Hydrogen in a hard sphere with an electric field

In atomic units and without spin, H = ½p² − 1/r + 0.8z in the continuum ball r < 2, with ψ = 0 at its wall. Enclose E, the lowest level with L_z = 2. Levels are counted within that sector.

Bounds are rounded outwards (lower ones and floors down, upper ones up). Gaps come from the printed numbers.

Split off U = 0.8z, which is at least −1.6 in the ball. The rest separates, and local energies bound its first levels:
level | orbital | at least | with U = −1.6
1 | 3d | 3.327 | 1.727
2 | 4f | 5.342 | 3.742
3 | 5g | 7.646 | 6.046

Try f = r²(2 − r)Y(2, 2), where Y(ℓ, m) are normalized spherical harmonics with Condon–Shortley signs.
  zY(2, 2) = r[(√7/7)Y(3, 2)], and ⟨r⟩ = 7/5.
With ⟨½p²⟩ = 9/2 and ⟨1/r⟩ = 3/4, E ≤ 4.5 − 0.75 ≤ 3.750, and the variance is 8.774. Temple's bound E ≥ ⟨H⟩ − variance/(ρ − ⟨H⟩) needs a floor ρ under level 2 but above ⟨H⟩, and 3.742 is too low.

To raise it, replace U by sU − 1.6(1 − s), so that every level rises with s. A floor ρ for one level then stays valid at larger s. There, each negative root of (H − ρ)v = μ(H − ρ)²v in a basis gives a floor ρ + 1/μ for one of the levels below (Lehmann). With 105 polynomials, and each s chosen beforehand from their Ritz values:
s | floor used | new floors, from level 1 | seconds, given the matrices
1 | 6.046 for level 3 | 3.251, 5.312 | 0.004
With ρ = 5.312 as the floor for level 2, the single function f gives E ≥ 3.7500 − 8.774/1.562 ≥ −1.9. Four orthogonal functions, each normalized, do better:
function | row of H | row of H² | coefficient
r²(2 − r)Y(2, 2) | 3.75000, 1.80937, 0.43149, 0 | 22.8362, 50.3316, 4.5980, 2.2736 | 100
r²(2 − r)(r − 7/5)Y(2, 2) | 1.80937, 11.13095, 0.15614, 0.37505 | 50.3316, 230.8246, 4.7136, 11.8436 | −23
r³(2 − r)Y(3, 2) | 0.43149, 0.15614, 6.18750, 2.99239 | 4.5980, 4.7136, 62.8584, 127.7228 | −9
r³(2 − r)(r − 3/2)Y(3, 2) | 0, 0.37505, 2.99239, 15.97917 | 2.2736, 11.8436, 127.7228, 513.5785 | 2
That mixture has ⟨H⟩ ≈ 34776.00405/10614 ≈ 3.27643, ⟨H²⟩ ≈ 114985.5362/10614 ≈ 10.8334 and variance 0.0984, so 3.228 ≤ E ≤ 3.277.

Lehmann's lower bound is Temple's for the best mixture. Here it and Ritz's upper bound use polynomials in r, x, y and z that vanish at the wall, and Δ ≈ 2.06 is the distance to level 2.
degree | functions | Lehmann from 3.742 | Lehmann from 5.312 | Ritz | gap/Δ | seconds, given the matrices
3 | 1 | no bound | −1.9 | 3.8 | 2.8 | 0.003
4 | 3 | 2.88 | 3.227 | 3.280 | 0.026 | 0.003
5 | 6 | 3.14 | 3.230 | 3.254 | 0.012 | 0.003
6 | 10 | 3.2440 | 3.25079 | 3.25112 | 1.6e-4 | 0.003
7 | 15 | 3.25067 | 3.250958 | 3.251013 | 2.7e-5 | 0.003
9 | 28 | 3.25100897 | 3.251009266 | 3.251009358 | 4.5e-8 | 0.004

The best function has ⟨z⟩ ≈ −0.189 (f has 0), and its largest weights are 0.9633 on Y(2, 2), 0.0362 on Y(3, 2), 4.5e-4 on Y(4, 2) and 2.6e-6 on Y(5, 2) (uncertified).

Scaling the applied field:
factor | steps in s | level 2's floor before | after | lower | upper
0.1 | 0 | 5.182 | 5.182 | 3.32673 | 3.32674
0.3 | 1 | 4.862 | 5.339 | 3.32056 | 3.32057
0.7 | 1 | 4.222 | 5.327 | 3.28984 | 3.28985
1 | 1 | 3.742 | 5.312 | 3.25100 | 3.25101
1.3 | 1 | 3.262 | 5.292 | 3.19903 | 3.19904